The hyperfine ground state of an organic radical with 7 nuclei

A spin 1/2, S₁, has H = Σ A S₁·I (model values, MHz) with 1 × ¹⁹F (I = 1/2, A = 20), 4 × ¹⁴N (I = 1, A = 10), 1 × ¹H (I = 1/2, A = 5) and 1 × ¹³C (I = 1/2, A = 2). Bound the lowest energy E₀.

Bounds are rounded outwards (lower ones down, upper ones up), term by term in the sums for δ. Errors come from the printed bounds.

E₀ is at least the sum of the minima of H's parts, and for spins a ≤ b a dot product lies between −a(b+1) and ab. Nucleus by nucleus, E₀ ≥ −20×(1/2)×(1/2 + 1) − 4×10×(1/2)×(1 + 1) − 5×(1/2)×(1/2 + 1) − 2×(1/2)×(1/2 + 1) = −60.25.

Call the groups' total spins S₂ to S₅. A star of bonds has no sign problem, so by Perron–Frobenius the ground state has each at its largest size, K = 1/2 for S₂, 4×1 = 4 for S₃, 1/2 for S₄ and 1/2 for S₅. Lieb–Mattis gives its total spin, S = |1/2 + 4 + 1/2 + 1/2 − 1/2| = 5. The collinear state gives E₀ ≤ −(1/2)×(20×1/2 + 10×4 + 5×1/2 + 2×1/2) = −26.75, and group by group E₀ ≥ −20×(1/2)×(1/2 + 1) − 10×(1/2)×(4 + 1) − 5×(1/2)×(1/2 + 1) − 2×(1/2)×(1/2 + 1) = −45.25.

Slice the couplings into nested layers, each with one coupling to a sum of spins S(…):
  10 S₁·S₂ ≥ −10×(1/2)×(1/2 + 1) = −7.5
  5 S₁·S(2,3) ≥ −5×(1/2)×(9/2 + 1) = −13.75
  3 S₁·S(2,3,4) ≥ −3×(1/2)×(5 + 1) = −9
  2 S₁·S(2,3,4,5) ≥ −2×(1/2)×(11/2 + 1) = −6.5
So E₀ ≥ −36.75.

For spin 1/2 and A > 0 the ground state has every group up and the central spin down, mixed with single flip-flops. Its energy is −ΣAK/2 − δ, where the secular equation reads δ = Σ A²K/(2ΣAK + 2δ − A). Here 2ΣAK = 107 and A²K = 20²×1/2 = 200, 10²×4 = 400, 5²×1/2 = 12.5, 2²×1/2 = 2. The right side falls with δ, so upper and lower bounds alternate, starting from half the largest A:
  δ ≤ 10 gives δ ≥ 200/107 + 400/117 + 12.5/122 + 2/125 ≥ 1.869 + 3.418 + 0.102 + 0.016 = 5.405
  δ ≥ 5.405 gives δ ≤ 200/97.81 + 400/107.81 + 12.5/112.81 + 2/115.81 ≤ 2.045 + 3.711 + 0.111 + 0.018 = 5.885
  δ ≤ 5.885 gives δ ≥ 200/98.77 + 400/108.77 + 12.5/113.77 + 2/116.77 ≥ 2.0249 + 3.6774 + 0.1098 + 0.0171 = 5.8292
  δ ≥ 5.8292 gives δ ≤ 200/98.6584 + 400/108.6584 + 12.5/113.6584 + 2/116.6584 ≤ 2.0272 + 3.6813 + 0.11 + 0.0172 = 5.8357
So E₀ ≥ −(107/4 + 5.8357) = −32.5857, and E₀ ≤ −32.5792.

From above, couple spins of sizes a and b to c (a ⊗ b → c), step by step. In a coupled state Sᵢ acts as gᵢS(X) (projection theorem), with g = 1 at first. Joining X to Y adds the energy G times the product S(X)·S(Y), where G = Σ A gᵢgⱼ over the bonds between them:
  Align S(2,3) to 9/2: g = 1/9 for spin 1/2 and 8/9 for spin 4.
  Align S(4,5) to 1: g = 1/2.
  S₁ with S(2,3), 1/2 ⊗ 9/2 → 4: product (20 − 0.75 − 24.75)/2 = −2.75, G = 20×(1/9) + 10×(8/9) = 100/9, energy −275/9; g scales by (0.75 − 2.75)/20 = −1/10 and 11/10.
  S(1,2,3) with S(4,5), 4 ⊗ 1 → 5: product (30 − 20 − 2)/2 = 4, G = 5×(−1/10)×(1/2) + 2×(−1/10)×(1/2) = −0.35, energy −1.4.
So E₀ ≤ −275/9 − 1.4 = −1438/45, with S = 5.

Diagonalizing 5 states certifies −32.5850 ≤ E₀ ≤ −32.5849 MHz. Measured from the upper end, and relative to the 5.8349 that it gains below the collinear state, the errors are 474% for nuclei, 217% for groups, 71% for layers, 0.014% for δ's lower bound on E₀ and 11% for the coupled state. At total Sᶻ = 5, ⟨Sᶻ⟩ ≈ −0.400 for S₁, 0.463 for S₂, 3.939 for S₃, 0.498 for S₄ and 0.500 for S₅.